A Delsarte–Yudin test of the axes through an eigenspace embedding of the block graph of a Steiner system S(2, 4, 25) as a ground state of exp(−2r)/r on ℝP²⁴

N = 50 undirected axes in ℝ²⁵ act as classical particles. Two at an angle θ have the distance r = sin θ. The energy E sums exp(−2r)/r over all 1225 pairs, and E₀ is its minimum. The candidate is the axes through the vertices of the block graph of a Steiner system S(2, 4, 25), which is distance-regular with intersection array {28, 12; 1, 16}, projected on the eigenspace −4 of its adjacency matrix and normalized.

Bounds are rounded outwards (lower ones down, upper ones up).

A vertex has 28, 21 others at graph distances 1, 2. The eigenvalue equation for the inner products t_i at distance i reads 28t₁ = −4, 1 + 15t₁ + 12t₂ = −4t₁, so they are −1/7, 1/7. Their squares sum to 2 over all vertices, which confirms the dimension 50/2 = 25. For axes these inner products are squared.

Write exp(−2r)/r as f(t), with t = cos²θ. The zonal polynomials of ℝP²⁴ are P₁ = (25t − 1)/24, P₂ = (261t² − 54t + 1)/208, P₃ = (9889t³ − 4495t² + 435t − 5)/5824, … Decimals are calculated from unrounded values, and then rounded.
t | partners n | f | P₁ | P₂ | P₃
1/49 | 49 | 0.139571677 | −1/49 | 1/31213 | 3841/10706059
So E/N = ½ Σ n f = 3.41950609. The candidate's structure factors S_k = 1 + Σ n P_k are S₁ = 0, S₂ = 638/637, S₃ = 222332/218491, so it's a 1-design. Any configuration's S_k are sums of squares, and for h = Σ c_k P_k,
2E/N = 50c₀ − h(1) + Σ n (f − h) + Σ_(k≥1) c_k S_k.
A bound needs h ≤ f and c₁, c₂, … ≥ 0.

Equality needs h to touch f at the candidate's value of t, tangentially. That takes degree 1, which the design's strength covers. At t = 1/49, f = 0.139571677 and f′ = 0.212257765, so the tangent is h = 0.143730197 + 0.203767454 P₁. The slack f − h = (t − 1/49)² f⁽²⁾(ξ)/2 is nonnegative, like every derivative of f.

Hence E₀/N ≥ (50c₀ − h(1))/2 ≈ (50 × 0.143730197 − 0.347497651)/2. Both slack sums vanish exactly on the candidate, so it is a ground state, and 3.419506 ≤ E₀/N ≤ 3.419507. Newton's products have no negative coefficient on P₁, P₂, …, so the proof works for every f with nonnegative derivatives: the candidate is universally optimal in Cohn and Kumar's sense.